A sum of squares for a Heisenberg magnet on an infinite decorated chain of three sites per cell

Site i has spin sᵢ and spin vector Sᵢ (ħ = 1). H is the sum of h over all shifts of the site numbers by multiples of 3. Enclose the ground-state energy per cell, e₀, for
  (a) h = S₁·S₂ + 5S₁·S₃ + 3S₁·S₄ + 5S₃·S₅, with all spins 1/2
  (b) h = 3S₁·S₂ + 3S₁·S₃ + S₁·S₄ + S₃·S₅, with all spins 1/2

Bounds are rounded outwards (lower ones down, upper ones up). Percentages come from the rounded numbers as printed.

(a) The aim is to write the energy as a constant plus squares A†A, whose means cannot be negative. Write [i j] for 4Sᵢ·Sⱼ. For spins ½, [i j]² = 3 − 2[i j] and [i j][j k] + [j k][i j] = 2[i k]. H is unchanged by shifts. Average the ground state over them, and write ≃ between operators that then have equal means. Let K = 4h = [1 2] + 5[1 3] + 3[1 4] + 5[3 5], and take
  A₁ = 8 + 5[1 3] + 9[1 5] + 3[3 5]
    A₁² = 409 + 84[1 3] + 12[1 5] + 120[3 5]
  A₂ = 11 + 2[1 4] + [4 5] + 2[4 6] + 2[4 7]
    A₂² = 160 + 36[1 4] + 20[4 5] + 36[4 6] + 36[4 7] + 4[1 5] + 8[1 6] + 8[1 7] + 4[5 6] + 4[5 7] + 8[6 7] ≃ 160 + 72[1 4] + 20[1 2] + 36[1 3] + 4[1 5] + 8[1 6] + 8[1 7] + 4[2 3] + 4[2 4] + 8[3 4]
Let W = A₁² + A₂², and compare it with the energy term by term:
operator | coefficient in W | in 24K
[1 2] | 20 | 24
[1 3] | 84 + 36 = 120 | 120
[1 4] | 72 | 72
[3 5] | 120 | 120
[1 5] | 12 + 4 = 16 | 0
[1 6] | 8 | 0
[1 7] | 8 | 0
[2 3] | 4 | 0
[2 4] | 4 | 0
[3 4] | 8 | 0
1 | 409 + 160 = 569 | 0
So 24K ≃ W − 569 + 4[1 2] − 16[1 5] − 8[1 6] − 8[1 7] − 4[2 3] − 4[2 4] − 8[3 4]. As ⟨W⟩ ≥ 0 and each bracket is −3 or 1, 4e₀ ≥ (−569 − 12 − 16 − 8 − 8 − 4 − 4 − 8)/24 = −629/24 ≥ −26.2084.

For an upper bound, take the state, repeated every six sites, with
  S₃ and S₁ + S₅ (spin 1) coupled to spin 1/2 up, with scalar product −1 and ⟨S₁ᶻ⟩ = ⟨S₅ᶻ⟩ = 1/3, ⟨S₃ᶻ⟩ = −1/6
  S₄ + S₈ (spin 1) and S₆ coupled to spin 1/2 down, with scalar product −1 and ⟨S₄ᶻ⟩ = ⟨S₈ᶻ⟩ = −1/3, ⟨S₆ᶻ⟩ = 1/6
In a group of sites at its largest spin p, Sᵢ acts as sᵢ/p times the group's spin, and an inner bond gives sᵢsⱼ. The moments follow from a rule: if spins p and q are coupled to total spin S with Sᶻ = S, the first has the mean z component [S(S+1) + p(p+1) − q(q+1)]/(2S + 2). A bond between separate factors of the state gives ⟨Sᵢᶻ⟩⟨Sⱼᶻ⟩. Two cells give e₀ ≤ [(1/3)·(−1/3) + 5·(−1/2) + 3·(1/3)·(−1/3) + 5·(−1/2) + (−1/3)·(1/3) + 5·(−1/2) + 3·(−1/3)·(1/3) + 5·(−1/2)]/2 = −49/9 ≤ −5.4444.

Hence −6.5521 ≤ e₀ ≤ −5.4444, a gap of 20% of the trial energy's depth below the spectrum's mean (at 0). A ring of 12 sites gives −6.159 (uncertified).

(b) Average as before. Let K = 4h = 3[1 2] + 3[1 3] + [1 4] + [3 5], and take
  A₁ = 9 + [1 4] + 2[4 5] + 2[4 6]
    A₁² = 108 + 16[1 4] + 28[4 5] + 28[4 6] + 4[1 5] + 4[1 6] + 8[5 6] ≃ 108 + 16[1 4] + 28[1 2] + 28[1 3] + 4[1 5] + 4[1 6] + 8[2 3]
  A₂ = 5 + 2[1 2] + 4[1 3] + 3[1 4] + 9[1 5] − 2[4 5]
    A₂² = 367 + 12[1 2] + 8[1 3] − 24[1 4] − 84[1 5] + 26[4 5] + 16[2 3] + 12[2 4] + 36[2 5] − 8[1 2][4 5] + 24[3 4] + 72[3 5] − 16[1 3][4 5] ≃ 367 + 38[1 2] + 8[1 3] − 24[1 4] − 84[1 5] + 16[2 3] + 12[2 4] + 36[2 5] − 8[1 2][4 5] + 24[3 4] + 72[3 5] − 16[1 3][4 5]
  A₃ = 10 + [1 2] + 2[1 3] + [3 5] + [4 5]
    A₃² = 121 + 18[1 2] + 32[1 3] + 18[3 5] + 18[4 5] + 4[2 3] + 2[1 2][3 5] + 2[1 2][4 5] + 4[1 5] + 4[1 3][4 5] + 2[3 4] ≃ 121 + 36[1 2] + 32[1 3] + 18[3 5] + 4[2 3] + 2[1 2][3 5] + 2[1 2][4 5] + 4[1 5] + 4[1 3][4 5] + 2[3 4]
  A₄ = 2[1 2] + 5[2 3] + 2[2 5] − [3 5]
    A₄² = 102 − 8[1 2] + 20[1 3] + 8[1 5] − 4[1 2][3 5] − 54[2 3] + 18[3 5] − 18[2 5]
Let W = 13A₁² + A₂² + 4A₃² + 2A₄²:
operator | in W | in 180K
[1 2] | 13·28 + 38 + 4·36 + 2·(−8) = 530 | 540
[1 3] | 13·28 + 8 + 4·32 + 2·20 = 540 | 540
[1 4] | 13·16 − 24 = 184 | 180
[3 5] | 72 + 4·18 + 2·18 = 180 | 180
[1 5] | 13·4 − 84 + 4·4 + 2·8 = 0 | 0
[1 6] | 13·4 = 52 | 0
[2 3] | 13·8 + 16 + 4·4 + 2·(−54) = 28 | 0
[2 4] | 12 | 0
[2 5] | 36 + 2·(−18) = 0 | 0
[1 2][4 5] | −8 + 4·2 = 0 | 0
[3 4] | 24 + 4·2 = 32 | 0
[1 3][4 5] | −16 + 4·4 = 0 | 0
[1 2][3 5] | 4·2 + 2·(−4) = 0 | 0
1 | 13·108 + 367 + 4·121 + 2·102 = 2459 | 0
So 180K ≃ W − 2459 + 10[1 2] − 4[1 4] − 52[1 6] − 28[2 3] − 12[2 4] − 32[3 4]. Thus 4e₀ ≥ (−2459 − 30 − 4 − 52 − 28 − 12 − 32)/180 = −2617/180 ≥ −14.5389.

For an upper bound, take the state, repeated every six sites, with
  S₂ + S₃ (spin 1) and S₁ coupled to spin 1/2 up, with scalar product −1 and ⟨S₁ᶻ⟩ = −1/6, ⟨S₂ᶻ⟩ = ⟨S₃ᶻ⟩ = 1/3
  S₄ and S₅ + S₆ (spin 1) coupled to spin 1/2 down, with scalar product −1 and ⟨S₄ᶻ⟩ = 1/6, ⟨S₅ᶻ⟩ = ⟨S₆ᶻ⟩ = −1/3
Two cells give e₀ ≤ [3·(−1/2) + 3·(−1/2) + (−1/6)·(1/6) + (1/3)·(−1/3) + 3·(−1/2) + 3·(−1/2) + (1/6)·(−1/6) + (−1/3)·(1/3)]/2 = −113/36 ≤ −3.1388.

Hence −3.6348 ≤ e₀ ≤ −3.1388, a gap of 16% of the trial energy's depth below the spectrum's mean (at 0). A ring of 12 sites gives −3.383.